Delsarte–Yudin and Cohn–Woo three-point bounds for 11 particles on the sphere S³ with the Riesz repulsion 1/√r

N = 11 classical particles lie on the unit sphere in ℝ⁴, and r is the chord between two. The energy E sums 1/√r over all 55 pairs, and E₀ is its minimum.

Bounds are rounded outwards (lower ones down, upper ones up). The percentages that pairs and triples leave or close come from the printed bounds, and shares of the slack are rounded so that they add up.

With t = x·y = 1 − r²/2, a pair has f(t) = 1/(2 − 2t)^(1/4). The zonal polynomials of S³ are P₁ = t, P₂ = (4t² − 1)/3, P₃ = 2t³ − t, P₄ = (16t⁴ − 12t² + 1)/5, … By the addition theorem, each structure factor S_k = 1 + (2/11) Σ_pairs P_k(t) is a sum of squares. For h = Σ c_k P_k,
E = 60.5 c₀ − 5.5 h(1) + Σ_pairs (f − h) + 5.5 Σ_(k≥1) c_k S_k,
so E₀ ≥ 60.5 c₀ − 5.5 h(1) if h ≤ f and c₁, c₂, … ≥ 0.

Where should h touch f? The uniform moments are ⟨t^j⟩ = 0, 1/4, 0, 1/8, … If S₁ to S_m vanished, a particle's 10 partners would have Σ t^j = 11⟨t^j⟩ − 1 = −1, 7/4, −1, 3/8, … up to j = m. Rule m, the Gauss or Radau quadrature for these sums, puts w partners at each root t of a polynomial. As f's derivatives are nonnegative, its Hermite interpolant there is an h ≤ f. Each has c_k ≥ 0, and proves E₀ ≥ 5.5 Σ w f. The last column is the rule's own 1 + Σ w P_(m+1)(t), which no real configuration can make negative. All entries are calculated from the unrounded t and w.
m | polynomial | t (w) | f(t) | lower bound | S_(m+1)
1 | 10t + 1 | −1/10 (10) | 0.8211 | 45.160 | −2.2
2 | (t + 1)(12t − 1) | −1 (1.69), 1/12 (8.31) | 0.7071, 0.8594 | 45.848 | −1.4
3 | 8t² + 4t − 1 | −0.683 (3.27), 0.183 (6.73) | 0.7383, 0.8845 | 46.0186 | 1.1
At m = 4, the rule has a root outside (−1, 1). Rule 3 has S₅ = 2.8, S₆ = 0.39, S₇ = 0, S₈ = 1.4, S₉ = 1.2, and nothing negative up to k = 16, so by duality those degrees add nothing.

For an explicit h of degree 3, round the nodes to −0.7, −0.7, 0.2, 0.2 (doubled where h is tangent). Calculated unrounded and shown to 6 decimals, f's divided differences are
order 0: 0.736428, 0.736428, 0.88914, 0.88914
order 1: 0.108298, 0.16968, 0.277856
order 2: 0.068202, 0.120196
order 3: 0.057772
h = 0.736428 + 0.108298(t + 0.7) + 0.068202(t + 0.7)² + 0.057772(t + 0.7)²(t − 0.2)
= 0.839994 + 0.215913t + 0.137528t² + 0.057772t³
= 0.874376 + 0.244798 P₁ + 0.103146 P₂ + 0.028886 P₃.
Here f − h = (t + 0.7)²(t − 0.2)² f⁽⁴⁾(ξ)/24 ≥ 0, h(1) = 1.251206 and E₀ ≥ 46.018.

Could real particles follow rule 3? Call its shells A, B. The polynomials ℓ_a = Σ ℓ_ak P_k that are 1 on shell a and 0 on the others are 0.2113 − 1.1547 P₁, 0.7887 + 1.1547 P₁. Sums of their products would be uniform averages, so a pair in shell c, at t, would carry 11 Σ ℓ_ak ℓ_bk P_k(t)/n_k − ℓ_a(1)δ_bc − ℓ_b(1)δ_ac triangles with the other sides a and b, where n_k = 1, 4 counts harmonics. The table uses the unrounded t and ℓ.
ab on c | Gram determinant | count
AA on A | −1.037 | −0.126
AB on A | 0.204 | 2.394
BB on A | 0.421 | 4.338
AA on B | 0.204 | 1.162
AB on B | 0.421 | 2.106
BB on B | 0.912 | 3.626
The count is negative for AA on A. About one particle, each of its B partners would see others at azimuthal cosines −0.741 (×2.106), 0.155 (×3.626), so (from the unrounded values) their structure factors on S² would start 0, 0, 0.39, 1.28, 2.8, −0.14, first negative at k = 6.

For three distinct particles x, y, z let u = x·y, v = x·z, p = y·z − uv and q = (1 − u²)(1 − v²). The zonal polynomials of the azimuths about x become Q₀ = 1, Q₁ = p, Q₂ = (3p² − q)/2, Q₃ = (5p³ − 3pq)/2, Q₄ = (35p⁴ − 30p²q + 3q²)/8, Q₅ = (63p⁵ − 70p³q + 15pq²)/8, … Averaged over triples, M_k[i, j] = 9⟨u^i v^j Q_k⟩ + ⟨u^(i+j) (1 − u²)^k⟩ is positive semidefinite, by the same addition theorem, and the Gram determinant requires q ≥ p². A semidefinite program adds this up to total degree D, and interval arithmetic verifies its bound.
D | moments | nearest shells t (w) with w > 0.06, uncertified | lower bound | seconds
6 | 22 | −1 (0.1), −0.68 (2.9), −0.16 (0.8), 0.2 (6.2) | 46.0273 | 0.1
8 | 40 | −0.7 (3), −0.26 (0.6), 0.14 (4), 0.27 (2.5) | 46.0413 | 0.2
10 | 66 | −0.72 (2), −0.6 (1.3), −0.03 (0.9), 0.21 (5.7) | 46.0419 | 0.3
12 | 101 | −0.74 (1.6), −0.6 (1.7), −0.19 (0.5), 0.17 (3.9), 0.25 (2.4) | 46.0434 | 1.7
14 | 146 | …, −0.68 (1.7), −0.41 (1), −0.06 (0.4), 0.18 (4.8), 0.28 (1.3) | 46.0442 | 5.0
16 | 203 | …, −0.48 (1), −0.25 (0.4), 0.13 (1.8), 0.22 (4.3), 0.33 (0.2) | 46.0444 | 18

The best of 1000 numerical descents has, numerically, 6 kinds of site (2 + 2 + 2 + 2 + 2 + 1), with t from −0.812 to 0.342. Its verified energy gives 46.0444 ≤ E₀ ≤ 46.0567. Random positions average 49.462, so the correlation energy (the amount that the upper bound saves) is 3.405. Pairs alone leave 1.1% of the correlation energy. Triples close 22.8% of that at D = 6, 59.6% at D = 8, 61.2% at D = 10, 65.1% at D = 12, 67.2% at D = 14 and 67.7% at D = 16, leaving 0.36%.

At D = 8 the gain over pairs (uncertified) falls to 85% without M₀, 36% without M₁ and 64% without M₂. It stays above 95% without any one of q ≥ p², M₃ and M₄. At D = 16, S₁ to S₅ are 0, 0.0020, 0.083, 1.1, 2.4 in the relaxed optimum (where 0 means under 10⁻⁴) and 1.4×10⁻⁹, 0.0079, 0.0010, 1.5, 1.9 in the trial. On the trial, the certificate's slack comes from penalized triangles (41%), M₄ (21%), M₅ (15%), M₂ (12%) and smaller terms (11%). No pair's slack can exceed the gap, so interval bounds on it show that a ground state has every r ≥ 0.38.